Lower bounds from spin-reflection positivity for 1-phenylbutadiene in the Pariser–Parr–Pople model

The molecule is C₁₀H₁₀, with the SMILES C=CC=Cc1ccccc1. Its 10 carbons, numbered in that order, have one π orbital each, and the 10 bonds are 1–2–…–10 and 5–10. The Hamiltonian is H = −Σ tᵢⱼhᵢⱼ + U Σ nᵢ↑nᵢ↓ + Σ Vᵢⱼ(nᵢ − 1)(nⱼ − 1), where hᵢⱼ = Σσ (c†ᵢσ cⱼσ + h.c.) hops along a bond. The hopping tᵢⱼ is 2.6 eV on 1–2 and 3–4, 2.2 eV on 2–3 and 4–5, and 2.4 eV on the other bonds, with U = 11.13 eV. The geometry is idealized as flat, with bonds of 1.4 Å, regular rings, radial bonds from the rings and 120° angles in the chains; 1–2–3–4, 2–3–4–5 and 3–4–5–10 are trans. The last sum has each pair of atoms once. At r Å apart, Vᵢⱼ is the Mataga–Nishimoto form U/(1 + Ur/14.4) rounded to 0.01 eV, which at the shortest distances gives 5.35 eV at 1.40 Å, 3.87 eV at 2.425 Å and 3.52 eV at 2.80 Å.

E(M) is the lowest energy of this finite lattice model with 10 π electrons and Sᶻ = M, that is, with total spin at least M. We certify these energies and the spin gap.

Bounds are rounded outwards (lower ones down, upper ones up), unless marked ≈. Differences and percentages come from the printed numbers, and errors marked < are rounded up.

Atoms 1, 3, 5, 7 and 9 form one sublattice, against five in the other, and we start from half the difference, M = 0. Exchange particles and holes for the down spins, with a sign on one sublattice. A state becomes a 252×252 matrix W, indexed by the occupations a of five up electrons and b of five down holes. H acts as L(W) = TW + WT + D∘W, where T is the spinless hopping, ∘ multiplies entries, and D(a, b) = ½Σᵢⱼ Vᵢⱼ(aᵢ − bᵢ)(aⱼ − bⱼ) with Vᵢᵢ = 11.13 eV. Moving one electron from atom 1 to 2 costs D = 11.13 − 5.35 = 5.78 eV. The matrix V has no eigenvalue below 4.57 eV, so the cross term −a·Vb is minus a Gram matrix.

Replacing a Hermitian W by |W| can't raise that term and changes no other, so some lowest state has W₀ ⪰ 0 (Lieb). If W ≻ 0 and L(W) ⪰ eW, then E(0) tr(W₀W) = tr(W₀L(W)) ≥ e tr(W₀W). This matrix form of Barta's bound needs only 252×252 factorizations for 63,504 amplitudes. The Hückel levels are ±5.125, ±3.985, ±2.837, ±2.400 and ±1.344 eV. W = 1 has L(W) = 2T, so the lowest five give e ≈ 2×(−15.691) = −31.382 eV. The best determinant found gives −16.67908 eV and a converged Lanczos vector −19.19268 eV. Errors below are measured from the latter, as shares of the correlation energy between the two, 2.51360 eV.

The matrix exp(−βT) is a projected spin-density-wave state, and multiplying its entries by exp(−gD), a Jastrow factor, keeps it positive (β and g are in 1/eV). With tr W² = 1 and δ = 10⁻⁷ added to the diagonal, the largest e and the Rayleigh quotient bracket E(0) (a dash is below −100):

β | g = 0 | g = 0.02 | g = 0.05 | g = 0.07 | g = 0.1
0.15 | [−22.8, −13.4] | [−23.3, −12.6] | [−24.2, −11.3] | [−24.8, −10.4] | [−25.5, −9.1]
0.3 | [−62, −17.3] | [−25.4, −17.2] | [−21.0, −16.6] | [−21.6, −15.9] | [−22.5, −14.7]
0.4 | [–, −17.6] | [−56, −18.0] | [−20.4, −18.0] | [−20.5, −17.7] | [−21.4, −16.7]
0.7 | [–, −16.9] | [–, −17.9] | [−40, −18.83] | [−25.1, −19.01] | [−23.7, −18.76]
1.5 | [–, −16.3] | [–, −17.4] | [−79, −18.53] | [−62, −18.89] | [−45, −18.90]
3 | [–, −16.2] | [–, −17.3] | [–, −18.50] | [–, −18.86] | [–, −18.89]

The best lower bound here, at β = 0.4 and g = 0.05, errs by 48%, and the best upper bound, at β = 0.7 and g = 0.07, by 7.3%. Lanczos vectors grown from W = 1 needn't be positive, so δ is tuned for their lower bounds.

steps | least eigenvalue of W | δ | E(0) ≥ | error | E(0) ≤ | error
4 | −0.04 | 0.1 | −23.41 | 168% | −15.529 | 146%
8 | −0.01 | 0.1 | −21.90 | 108% | −18.992 | 8.0%
12 | −0.002 | 0.01 | −22.46 | 130% | −19.1875 | 0.21%
16 | −2×10⁻⁴ | 0.001 | −21.13 | 77% | −19.19255 | 0.0052%
24 | −3×10⁻⁶ | 3×10⁻⁵ | −19.218 | 1.0% | −19.19268 | <0.0004%

After 69 Lanczos steps, W's eigenvalues begin 0.876, 0.260, 0.212, 0.183 and 0.120, and two of the 252 are below 10⁻⁷. With δ = 10⁻⁹ it proves −19.19270 ≤ E(0) ≤ −19.19268 eV, in 0.5 s. Other sectors go the same way.

M | size of W | free electrons | E(M) ≥ | E(M) ≤ | E(M) − E(M − 1)
0 | 252 | −31.382 | −19.1927 | −19.1926 | –
1 | 210 | −28.694 | −17.2568 | −17.2567 | [1.9358, 1.9360]
2 | 120 | −23.894 | −14.2957 | −14.2956 | [2.9610, 2.9612]
3 | 45 | −18.220 | −10.4094 | −10.4093 | [3.8862, 3.8864]
4 | 10 | −10.250 | −5.8217 | −5.8216 | [4.5876, 4.5878]
5 | 1 | 0.000 | 0.0000 | 0.0000 | [5.8216, 5.8217]

So the ground state is a singlet, and the lowest state of higher spin is 1.9358 to 1.9360 eV above it, against 2.688 eV for free electrons.